Five impenetrable particles of unequal masses

Point particles of masses 1, 2, 1, 3 and 6 keep that order in a hard box of length 1. H = −Σ(1/mᵢ)∂ᵢ², and ψ vanishes at every contact, so this is a billiard in a 5-simplex. Bound its ground energy E, in units of π².

Bounds are rounded outwards (lower ones down, upper ones up). Percentages come from the printed bounds.

Equal masses m are free fermions with E = 55/m, and adding mass lowers E, so 55/6 ≤ E ≤ 55.

Let s₀, …, s₅ be the gaps. Their product φ is positive, and its local energy Hφ/φ, whose minimum is a lower bound (Barta), is 2/(s₀s₁) + 1/(s₁s₂) + 2/(s₂s₃) + 2/(3s₃s₄) + 1/(3s₄s₅). Apply AM–GM with the weights (8, 3, 7, 3, 4)/25. The resulting monomial is least at s = (8, 11, 10, 10, 7, 4)/50, so π²E ≥ 8×25³/(4⁴·6³·7¹⁴·8¹⁶·9³·10²⁰·11¹¹·24⁴)^(1/25), or E ≥ 18.54.

Dropping the kinetic energy of every (k + 1)-th particle turns it into a wall that may stand anywhere. A block between walls costs e/length², and by Hölder the blocks together cost at least (Σ∛e)³. Unequal blocks are triangles and tetrahedra, certified by finite elements. Their e and all cube roots are rounded down.

k | frozen particles | blocks' masses and e | cost
1 | 1, 3, 5 | (2) 1/2; (3) 1/3 | (0.793 + 0.693)³ ≥ 3.281
1 | 2, 4 | (1) 1; (1) 1; (6) 1/6 | (1 + 1 + 0.550)³ ≥ 16.58
2 | 1, 4 | (2, 1) 3.643; (6) 1/6 | (1.538 + 0.550)³ ≥ 9.103
2 | 2, 5 | (1) 1; (1, 3) 3.111 | (1 + 1.459)³ ≥ 14.86
2 | 3 | (1, 2) 3.643; (3, 6) 1.214 | (1.538 + 1.066)³ ≥ 17.65
3 | 1, 5 | (2, 1, 3) 7.924 | (1.993)³ ≥ 7.916
3 | 2 | (1) 1; (1, 3, 6) 6.090 | (1 + 1.826)³ ≥ 22.56
3 | 3 | (1, 2) 3.643; (3, 6) 1.214 | (1.538 + 1.066)³ ≥ 17.65
3 | 4 | (1, 2, 1) 11.72; (6) 1/6 | (2.271 + 0.550)³ ≥ 22.44

Each particle moves in k of its k + 1 rows, so E ≥ 3.281 + 16.58 ≥ 19.86, E ≥ (9.103 + 14.86 + 17.65)/2 ≥ 20.80 and E ≥ (7.916 + 22.56 + 17.65 + 22.44)/3 ≥ 23.52. From above, try Πsᵃ, with a power a for each gap.

gap | adjacent Σ1/m | a | Σ(1/m)/(2a − 1) | mean s
s₀ | 1 | 3/2 | 1/2 | 4/24 = 0.167
s₁ | 1 + 1/2 = 3/2 | 7/4 | 3/5 | 4.5/24 = 0.188
s₂ | 1/2 + 1 = 3/2 | 7/4 | 3/5 | 4.5/24 = 0.188
s₃ | 1 + 1/3 = 4/3 | 7/4 | 8/15 | 4.5/24 = 0.188
s₄ | 1/3 + 1/6 = 1/2 | 5/4 | 1/3 | 3.5/24 = 0.146
s₅ | 1/6 | 1 | 1/6 | 3/24 = 0.125

With Σ(2a + 1) = 24 and the fourth column's sum, Dirichlet's integral gives π²E ≤ 23×22×(41/15)/4. A polynomial factor improves on it:

degree | terms | E ≤ | excess over 23.52 | time
0 | 1 | 35.04 | 49% | 5 ms
1 | 6 | 33.92 | 44% | 5 ms
2 | 21 | 31.93 | 36% | 6 ms
3 | 56 | 31.05 | 32% | 9 ms

So 23.52 ≤ E ≤ 31.05, where the lower bound is that of k = 3. The last trial state has the mean gaps (0.172, 0.198, 0.199, 0.192, 0.139, 0.100).